Thermal magnetization of the spin-½ transverse-field Ising ferromagnet on the hyperhoneycomb lattice at T = 4

The infinite hyperhoneycomb lattice has sites A, B, C and D in each cell (x,y,z). The bonds are A–B, A–B(0,−1,0), A–D(0,0,−1), B–C, C–D, C–D(−1,0,0) and their translates, where a bare letter means cell 0. Each site has Pauli matrices X, Y, Z, and H is the sum of −XᵢXⱼ over bonds and −(1/2) Zᵢ over sites. Bound ⟨Z₁⟩, where spin 1 is on A, in any equilibrium state at temperature T = 4 that has all of H's symmetries.

Bounds are rounded outwards (lower ones down, upper ones up), unless marked "about". Gaps come from the printed numbers.

In equilibrium no local operator a can lower the free energy, which gives the energy–entropy balance ⟨a†[H,a]⟩/T ≥ ⟨a†a⟩ ln(⟨a†a⟩/⟨aa†⟩). The right side is convex, and so at least its tangent (1 + t)⟨a†a⟩ − c⟨aa†⟩ whenever c ≥ eᵗ.

Number the nearby sites 2 = B, 3 = B(0,−1,0), 4 = D(0,0,−1), 5 = A(0,1,0), 6 = C. Then [H, X₁] = −iY₁ and [H, Z₁] = 2iY₁X₂ + 2iY₁X₃ + 2iY₁X₄, and so on. Symmetry, with complex conjugation, reduces the averages needed below to m₁ = ⟨Z₁⟩, m₂ = ⟨X₁X₂⟩ and m₃ = ⟨X₁X₄⟩. Each inequality is scaled to whole numbers.

For a lower bound:
a = X₁X₂ has ⟨a†a⟩ = 1, ⟨aa†⟩ = 1 and ⟨a†[H,a]⟩ = 2m₁, and with t = 0, c = 1 gives m₁ ≥ 0.
So m₁ ≥ 0.

For an upper bound:
a = X₂ − iY₂ has ⟨a†a⟩ = 2 + 2m₁, ⟨aa†⟩ = 2 − 2m₁ and ⟨a†[H,a]⟩ = 2 + 2m₁ + 4m₂ + 2m₃, and with t = 1, c = 11/4 gives 4 − 18m₁ + 2m₂ + m₃ ≥ 0.
As no m exceeds 1 in size, m₁ ≤ 7/18, about 0.389.

Imposing this for every a on k connected sites, at 12 equally spaced t up to ±1.1, with stationarity and positive density matrices on k + 1 sites, is a semidefinite program. Gaps are relative to the last interval's midpoint, 0.123.
k | shapes of k sites | unknown averages | m₁ ≥ | m₁ ≤ | gap | time
1 | 1 | 7 | 0.049 | 0.254 | 167% | 0.09 s
2 | 2 | 25 | 0.080 | 0.180 | 81% | 0.3 s
3 | 2 | 158 | 0.095 | 0.151 | 46% | 3 s

At k = 3, the range is [−0.796, 0.796] without the balance inequalities, [0.095, 0.253] with only the negative t, [0.076, 0.151] with only the positive t, and [0.083, 0.156] with four t up to ±0.9. Leaving out stationarity gives [0.086, 0.156]. At other temperatures, with the t spaced to suit, it is [0.029, 0.034] at T = 16, [0.055, 0.070] at T = 8, [0.135, 0.310] at T = 2 and [0.135, 0.538] at T = 1.